Electron capture from He⁺ (n = 3) into F⁸⁺ (n = 10)

An electron in ℝ³ has H = −½Δ − 9/r_A − 2/r_B in atomic units, with A and B fixed R apart. In ξ = (r_A+r_B)/R and η = (r_B−r_A)/R, the level 12oσ of FHe¹⁰⁺ has axial angular momentum m = 0, no node in ξ and 11 nodes in η, and 13qσ has one more in η (the names are those of the united atom). How close do their energies E come for 30 ≤ R ≤ 45?

Bounds are rounded outwards (lower ones down, upper ones up). Percentages and the tables' bounds on the gap come from the printed numbers.

A's n = 10 parabolic state with n₁ = 0, n₂ = 9 has E ≈ −0.4050 − 2/R − 30/R² − 4300/(9R³), and B's n = 3 state with n₂ = 2 has E ≈ −2/9 − 9/R − 81/(2R²) − 162/R³. To order 1/R these uncertified curves meet at 7/(329/1800) = 38.3, and with all their terms at 38.6. Their combinations have 9 + 2 = 11 or 12 nodes in η.

With E = −2p²/R², 2r_Ar_B(H−E) is the sum of X = −∂(ξ²−1)∂ + p²(ξ²−1) − 11Rξ on ξ > 1 and Y = −∂(1−η²)∂ + p²(1−η²) − 7Rη on |η| < 1. Both levels use X's lowest eigenvalue α, with Y's twelfth or 13th β. Those never coincide, so 12oσ and 13qσ can't cross. As α + β grows with p and vanishes at a level, the level is above a trial energy exactly when α + β > 0 there. On Laguerre and Legendre series, X and Y are diagonal plus a sum of squares. Dropping the squares beyond a cut gives exact floors under α and β, and zeroing the coefficients beyond it gives ceilings.
At R = 38.3 and p = 19, 12oσ has α ≤ −395 and β ≤ 393, so α + β ≤ −2, and 13qσ has α ≥ −395.2 and β ≥ 395.8, so α + β ≥ 0.6. In Y, 361.0(1−η²) − 268.1η crests at η = −0.37 with the value 410.8, 18.5 above 12oσ's β ≈ 392.3, so the electron has to tunnel from B to A.

At 38.3, cuts at N Laguerre and L Legendre terms give:
N | L | 12oσ | 13qσ | apart by at least | time
2 | 20 | [−1.08, −0.48] | [−0.81, −0.44] | overlap | 10 ms
3 | 23 | [−0.745, −0.492] | [−0.704, −0.469] | overlap | 10 ms
3 | 26 | [−0.509, −0.494] | [−0.493, −0.487] | 0.001 | 10 ms
3 | 29 | [−0.4983, −0.4970] | [−0.4911, −0.4903] | 0.0059 | 20 ms
3 | 32 | [−0.49746, −0.49726] | [−0.49072, −0.49044] | 0.00654 | 20 ms
4 | 32 | [−0.49729, −0.49726] | [−0.49046, −0.49044] | 0.0068 | 20 ms

From 30 to 45 the two trade places. The last column has each one's probability (uncertified) of being on B's side of the crest in Y's potential.
R | 12oσ | 13qσ | gap ≤ | on B
30 | [−0.583, −0.582] | [−0.529, −0.528] | 0.055 | 0.72, 0.28
35 | [−0.527, −0.526] | [−0.508, −0.507] | 0.020 | 0.73, 0.27
37 | [−0.5072, −0.5071] | [−0.4978, −0.4977] | 0.0095 | 0.57, 0.40
38.3 | [−0.497271, −0.497270] | [−0.490449, −0.490448] | 0.00683 | 0.26, 0.71
40 | [−0.489, −0.488] | [−0.479, −0.478] | 0.011 | 0.03, 0.95
43 | [−0.479, −0.478] | [−0.459, −0.458] | 0.021 | <0.01, 0.99
45 | [−0.474, −0.473] | [−0.447, −0.446] | 0.028 | <0.01, >0.99

A table says nothing between its rows, but the product RE falls as R grows, by the virial theorem. So on a stretch [x, y] the gap is at least (y × 13qσ's floor at y − x × 12oσ's ceiling at x)/y. For instance,
on [42.7, 45], (42.7×0.479 − 45×0.447)/45 ≥ 0.00751;
on [41.2, 42.7], (41.2×0.484 − 42.7×0.461)/42.7 ≥ 0.00599;
on [40.22, 41.2], (40.22×0.487 − 41.2×0.471)/41.2 ≥ 0.00441;
on [38.36, 38.69], (38.36×0.4968 − 38.69×0.4879)/38.69 ≥ 0.00466;
on [38.03, 38.36], (38.03×0.499 − 38.36×0.4901)/38.36 ≥ 0.00460;
on [37.66, 38.03], (37.66×0.5017 − 38.03×0.4922)/38.03 ≥ 0.00461;
on [33.1, 35.3], (33.1×0.546 − 35.3×0.507)/35.3 ≥ 0.00497;
on [30, 33.1], (30×0.582 − 33.1×0.517)/33.1 ≥ 0.0104.
14 stretches prove a gap of at least 0.00400, 32 stretches (0.8 s) prove 0.00630, and 64 stretches (1.4 s) prove 0.00670. So the least gap is in [0.00670, 0.00683], which fixes it to 1.9%; its top end is 3.1% of He⁺'s n = 3 binding energy.

The slopes of the two series differ by 7/R² + 21/R³ − 947/R⁴ = 0.00471 at R = 38.3. With that, Landau–Zener theory (no bound) gives even odds of capture in one passage at the radial speed π(0.00683)²/(2 ln 2 × 0.00471) = 0.022.